Driven two-photon Jaynes–Cummings model: fifth level of a sector

A doublet (σz = ±1, σ₊ = σ₋† = |↑⟩⟨↓|) couples to an untruncated oscillator a. In units of a's quantum,
H = a†a + 0.5σz + 0.2(a²σ₊ + a†²σ₋) + 1.5(σ₊ + σ₋).
Enclose the fifth-lowest eigenvalue E among the states that H connects to |1,↓⟩ (one quantum).

Bounds are rounded outwards (lower ones down, upper ones up). Gaps come from the printed numbers.

a²σ₊ annihilates |1,↓⟩, and σ₊ and a†²σ₋ alternately generate |1,↓⟩, |1,↑⟩, |3,↓⟩, |3,↑⟩, |5,↓⟩, …. In this chain d(n) = ⟨n|H|n⟩ and β(n) = ⟨n−1|H|n⟩², counting sites from 0.
|2j+1,↓⟩: d(2j) = (2j+1) − 0.5 = 2j + 0.5, β(2j) = 0.04(2j+1)(2j).
|2j+1,↑⟩: d(2j+1) = (2j+1) + 0.5 = 2j + 1.5, β(2j+1) = 2.25.
Thus d = 0.5, 1.5, 2.5, 3.5, 4.5, 5.5, 6.5, 7.5, … and β = 0, 2.25, 0.24, 2.25, 0.8, 2.25, 1.68, 2.25, ….

For any weight q > 0, a link can lower the energy by at most qψ(n)² + (β/q)ψ(n−1)², by a completed square. So H ≥ diag R, with R(n) = d(n) − q(n) − β(n+1)/q(n+1) and q(0) = 0. For the tail, q(2j) = 0.32(2j+1) and q(2j+1) = 2 give, for n ≥ 1,
R(2j) = 2j + 0.5 − 0.32(2j+1) − 1.125 = 1.36j − 0.945,
R(2j+1) = 2j + 1.5 − 2 − 0.125(2j+2) = 1.75j − 0.75.
Beyond site 11, R(n) ≥ R(12) = 7.215 ≥ x = 4.472, so there the pivots of H − x, eliminated inwards by p(n) = d(n) − x − β(n+1)/p(n+1), are at least q(n). From q(12) = 4.16, rounding down:
p(11): 7.028 − 6.24/4.16 → 5.528
p(10): 6.028 − 2.25/5.528 → 5.62
p(9): 5.028 − 4.4/5.62 → 4.245
p(8): 4.028 − 2.25/4.245 → 3.497
p(7): 3.028 − 2.88/3.497 → 2.204
p(6): 2.028 − 2.25/2.204 → 1.007
p(5): 1.028 − 1.68/1.007 → −0.641
p(4): 0.028 + 2.25/0.641 → 3.538
p(3): −0.972 − 0.8/3.538 → −1.199
p(2): −1.972 + 2.25/1.199 → −0.096
p(1): −2.972 + 0.24/0.096 → −0.472
p(0): −3.972 + 2.25/0.472 → 0.794
With four negative pivots, Sylvester's law of inertia allows at most four levels below x, so E ≥ 4.472.

Cutting the chain after site 11 can only raise each level (Ritz). At x = 4.474, rounding up:
p(11): 7.026 → 7.026
p(10): 6.026 − 2.25/7.026 → 5.706
p(9): 5.026 − 4.4/5.706 → 4.255
p(8): 4.026 − 2.25/4.255 → 3.498
p(7): 3.026 − 2.88/3.498 → 2.203
p(6): 2.026 − 2.25/2.203 → 1.005
p(5): 1.026 − 1.68/1.005 → −0.645
p(4): 0.026 + 2.25/0.645 → 3.515
p(3): −0.974 − 0.8/3.515 → −1.201
p(2): −1.974 + 2.25/1.201 → −0.1
p(1): −2.974 + 0.24/0.1 → −0.574
p(0): −3.974 + 2.25/0.574 → −0.054
Five are negative, so E < 4.474.

Likewise, with more digits and enough sites to converge, for levels 1 to 6:
level | uncoupled | lower | upper
1 | 0.5 | −0.6141 | −0.6140
2 | 1.5 | 1.2627 | 1.2628
3 | 2.5 | 2.5879 | 2.5880
4 | 3.5 | 3.1246 | 3.1247
5 | 4.5 | 4.4733 | 4.4734
6 | 5.5 | 5.1315 | 5.1316
Levels 3 and 4 stay at least 0.536 apart.

Levels 4 to 6 have the mean spacing D ≈ 1.00. Each row is a separate certificate, whose pivots keep more digits than the worked ones.
last site kept | lower (pivots) | upper (chain cut there) | gap/D | time
4 | 2.75 (tail) | 5.31 | 2.6 | 3 ms
5 | 3.13 (tail) | 4.77 | 1.6 | 3 ms
7 | 4.455 | 4.525 | 0.070 | 3 ms
9 | 4.4719 | 4.4751 | 0.0032 | 3 ms
12 | 4.4733972 | 4.4734000 | 2.8e-6 | 3 ms
14 | 4.4733993699 | 4.4733993779 | 8.0e-9 | 5 ms
(tail): set by the least R further out.

The uncertified eigenvector's largest weights are 33% on |3,↑⟩, 21% on |3,↓⟩ and 19% on |7,↓⟩, with ⟨a†a⟩ ≈ 4.53 and ⟨σz⟩ ≈ 0.099.